A lower bound on the ¹S energy of Os⁷⁰⁺ from three moments of the distance between electrons

In Os⁷⁰⁺, N = 6 electrons move around a fixed nucleus of charge Z = 76. In atomic units their nonrelativistic Hamiltonian is H = Σ h_i + Σ 1/r_ij, with h = −½∇² − Z/r and the second sum over the 15 pairs. We bound E, the lowest energy with total spin S = 0, orbital angular momentum L = 0 and even parity, in the continuum and not just in a basis set. H conserves those and the z components of S and L, so we fix them all. States and levels of H always mean those of this sector. Working is shown rounded, but the final bounds have been verified in interval arithmetic from the exact integrals. Bounds on E are rounded outwards, and the windows between them come from the printed numbers. Some other working uses unrounded values, so its last digits may not match, and a number printed as zero may only be small.

Shells and pairs
The levels of h are −Z²/2n², which is −2888 for the K shell (1s) and −722 for the L shell (2s and 2p). Call everything orthogonal to them external, or X. There h ≥ −Z²/18 = −320.9. The lowest occupation of the shells is K²L⁴, with a one-electron energy of −(3/2)Z² = −8664. It has two ¹S terms, from the configurations A = 1s² 2s² 2p² and B = 1s² 2p⁴.

The mean of any function of r₁₂ in a pair state is a combination of the direct and exchange radial integrals F^k and G^k of its k-th Legendre component. For Z = 1 these are:
integral | r₁₂ | 1/r₁₂ | 1/r₁₂²
F⁰(1s,1s) | 35/16 | 5/8 | 2/3
F⁰(1s,2s) | 1007/162 | 17/81 | 0.09007
G⁰(1s,2s) | −896/19683 | 16/729 | 512/10935
F⁰(1s,2p) | 2549/486 | 59/243 | 0.08833
G¹(1s,2p) | −896/2187 | 112/2187 | 256/3645
F⁰(2s,2s) | 2167/256 | 77/512 | 4/105
F⁰(2s,2p) | 2001/256 | 83/512 | 17/420
G¹(2s,2p) | −837/256 | 45/512 | 3/56
F⁰(2p,2p) | 1815/256 | 93/512 | 11/210
F²(2p,2p) | −165/256 | 45/512 | 2/21

They scale as 1/Z, Z and Z². Here are the pair states at Z = 76, with the mean number of pairs that the ¹S terms have in each.
pair | number in A | number in B | integrals | ⟨r₁₂⟩ | ⟨1/r₁₂⟩ | ⟨1/r₁₂²⟩
1s² ¹S | 1 | 1 | F⁰ | 0.02878 | 47.50 | 3851
1s2s ¹S | 1 | 0 | F⁰ + G⁰ | 0.08119 | 17.62 | 790.7
1s2s ³S | 3 | 0 | F⁰ − G⁰ | 0.08239 | 14.28 | 249.8
1s2p ¹P° | 1 | 2 | F⁰ + (1/3)G¹ | 0.06721 | 19.75 | 645.4
1s2p ³P° | 3 | 6 | F⁰ − (1/3)G¹ | 0.07081 | 17.16 | 375.0
2s² ¹S | 1 | 0 | F⁰ | 0.1114 | 11.43 | 220.0
2s2p ¹P° | 1 | 0 | F⁰ + (1/3)G¹ | 0.08851 | 14.55 | 336.9
2s2p ³P° | 3 | 0 | F⁰ − (1/3)G¹ | 0.1172 | 10.09 | 130.6
2p² ¹S | 1 | 4/3 | F⁰ + (2/5)F² | 0.08990 | 16.48 | 522.6
2p² ³P | 0 | 3 | F⁰ − (1/5)F² | 0.09498 | 12.47 | 192.5
2p² ¹D | 0 | 5/3 | F⁰ + (1/25)F² | 0.09295 | 14.07 | 324.6
The pairs 2s² ¹S and 2p² ¹S have the same symmetry. The element between them, −G¹(2s,2p)/√3, is 0.02484 for r₁₂, −3.857 for 1/r₁₂ and −178.6 for 1/r₁₂². That is all that connects A and B, with a factor 2√3/3.

The upper bound
Summed over the pairs, the repulsion is 47.50 + 17.62 + 3·14.28 + 19.75 + 3·17.16 + 11.43 + 14.55 + 3·10.09 + 16.48 = 251.9 in A, likewise 272.8 in B, and −4.5 between them. The lower eigenvalue of that matrix is 251.0, so the hydrogenic state has the energy −8413.0. With Z − q in place of Z in its orbitals, it has −(3/2)(Z² − q²) + 3.303(Z − q). That is least at q = 1.10, and gives E ≤ −8414.8. Hydrogenic orbitals with the separate charges 75.7 for 1s, 74.4 for 2s and 73.4 for 2p, made orthogonal in order of n, give E ≤ −8415.0 from A alone.

A first lower bound
Bazley's inequality says that 1/r₁₂ ≥ Π(Π r₁₂ Π)⁻¹Π for any projector Π on pair states. For each pair we may choose Π according to where the other electrons are, since that commutes with everything that acts on the pair. Take Π to project on the KK, KL or LL pair states, whichever makes the number of K electrons 2. The resulting Hamiltonian conserves the occupation of the shells. With two K electrons, each pair within the K and L shells keeps a repulsion of 1/⟨r₁₂⟩. The exception is 2s² ¹S with 2p² ¹S, whose 2 × 2 matrix has to be inverted. That gives them 9.568 and 11.85, with −2.644 between them. All other pairs keep nothing.

In K²L⁴ the repulsion kept is 34.74 + 12.32 + 3·12.14 + 14.88 + 3·14.12 + 9.568 + 11.30 + 3·8.533 + 11.85 = 199.0 in A, likewise 214.6 in B, and −3.1 between them. The lower eigenvalue of that matrix is 198.5, which gives an energy of −8465.5. In K²L³X, the K and L electrons must have spin 1/2. Of such terms, 1s² 2s² 2p with 1s² 2p³ ²P° keeps the least repulsion, 34.74 + 12.32 + 3·12.14 + (1/2)·14.88 + (3/2)·14.12 + 9.568 + (1/2)·11.30 + (3/2)·8.533 = 140.1 in 1s² 2s² 2p, likewise 153.3 in 1s² 2p³, and −2.2 between them. The lower eigenvalue of that matrix is 139.8. In the same way, each other occupation that occurs in the sector has a floor under its energy.
occupation | one-electron energy ≥ | lowest term | repulsion kept | floor
K²L³X | −8262.9 | 1s² 2s² 2p with 1s² 2p³ ²P° | 139.8 | −8123.1
K²L²X² | −7861.8 | 1s² 2s² with 1s² 2p² ¹S | 92.4 | −7769.4
KL⁵ | −6498.0 | – | 0 | −6498.0
KL⁴X | −6096.9 | – | 0 | −6096.9
KL³X² | −5695.8 | – | 0 | −5695.8
L⁶ | −4332.0 | – | 0 | −4332.0
L⁵X | −3930.9 | – | 0 | −3930.9
L⁴X² | −3529.8 | – | 0 | −3529.8
Of the remaining occupations that symmetry doesn't rule out, K²LX³ has the lowest floor, −7401.6.
Every floor is higher, so E ≥ −8465.6.

Spending the spare energy
The other occupations have energy to spare, and we can trade it for more repulsion in the lowest one. Write V = 1/r₁₂, W = Π(Π r₁₂ Π)⁻¹Π and Q = 1 − Π. Bazley's inequality loses Δ = ΠVΠ − W. For any operator Y, expanding (1 − r₁₂Y)†V(1 − r₁₂Y) ≥ 0 gives V ≥ Y + Y† − Y†r₁₂Y. With Y = (1 − τ)W + τVΠ, that is V ≥ ΠVΠ − (1 − τ)²Δ + τ(QVΠ + ΠVQ). The last term takes the pair out of Π, and we remove it by completing a square with any κ > 0:
V ≥ ΠVΠ − (1 − τ)²Δ − τ²σ²/κ − κQ, where σ² = ΠV²Π − (ΠVΠ)².
The best τ is Δκ/(Δκ + σ²), which recovers τΔ. In return, a pair that is outside Π now attracts with strength κ. We use this only where the other electrons' shells are those of K²L⁴ less a pair in Π, with its own κ and τ for KK, KL and LL pairs, and keep Bazley's inequality elsewhere.

For example, 1s2p ³P° has Δ = 17.16 − 1/0.07081 = 3.03 and σ² = 375.0 − 17.16² = 80.7. For small κ a class of pairs recovers about κΔ²/σ². Summed over the pairs:
pairs | Δ | σ² | Δ²/σ² in A
KK | 12.8 | 1594 | 0.10
KL | 25.7 in A, 27.9 in B | 1115 in A, 995 in B | 0.59
LL | 14.4 in A, 17.5 in B, −1.40 between | 522 in A, 637 in B, −82.0 between | 0.40

Each other occupation pays for every pair whose removal leaves the same shells as removing a pair from K²L⁴. Its spare energy, the height of its floor above −8465.5, has to cover both that payment and the gain in the bound.
occupation | spare energy | payment
K²L³X | 342.4 | 2κ_KL + 3κ_LL
K²L²X² | 696.2 | κ_LL
KL⁵ | 1968 | 5κ_KK + 10κ_KL
KL⁴X | 2369 | κ_KK + 4κ_KL
KL³X² | 2770 | κ_KL
L⁶ | 4134 | 15κ_KK
L⁵X | 4535 | 5κ_KK
L⁴X² | 4936 | κ_KK

The occupation with the least to spare for each payment is K²L³X. A unit of its spare energy buys at first 0.59/2 = 0.30 from KL pairs or 0.40/3 = 0.13 from LL pairs. It pays nothing for KK pairs, so only the other occupations limit κ_KK. We optimize the prices in several forms, to two digits, and note which occupation has the least left over.
form | κ_KK | κ_KL | κ_LL | least left over | gain
all equal | 62 | 62 | 62 | K²L³X | 28.4
only KK pairs | 270 | 0 | 0 | L⁶ | 8.7
only KK and KL pairs | 140 | 120 | 0 | KL⁵ | 25.7
only KK and LL pairs | 270 | 0 | 100 | K²L³X | 19.1
all free | 220 | 81 | 49 | K²L³X | 33.1

The proof
KK pairs: σ²/κ is 1594/220 = 7.25, so take τ = 0.64 ≈ 12.8/(12.8 + 7.25). The loss is 0.36²·12.8 + 0.64²·7.25 = 4.62.
KL pairs: σ²/κ is 1115/81 = 13.8, so take τ = 0.65 ≈ 25.7/(25.7 + 13.8). The loss is 0.35²·25.7 + 0.65²·13.8 = 8.96 in A, 8.61 in B.
LL pairs: σ²/κ is 522/49 = 10.7, so take τ = 0.57 ≈ 14.4/(14.4 + 10.7). The loss is 0.43²·14.4 + 0.57²·10.7 = 6.13 in A, 7.46 in B, −0.803 between.
So K²L⁴ keeps a repulsion of 232.2 in A, 252.1 in B and −3.7 between them, with the lower eigenvalue 231.6, for an energy of −8432.4. After paying, the lowest other floors are −8123.1 − 2·81 − 3·49 = −8432.1 for K²L³X, −6498.0 − 5·220 − 10·81 = −8408.0 for KL⁵ and −7769.4 − 49 = −7818.4 for K²L²X².

Result
−8432.5 ≤ E ≤ −8415.0. The window of 17.5 is 7.0% of the hydrogenic state's repulsion, where Bazley's inequality alone left 50.6.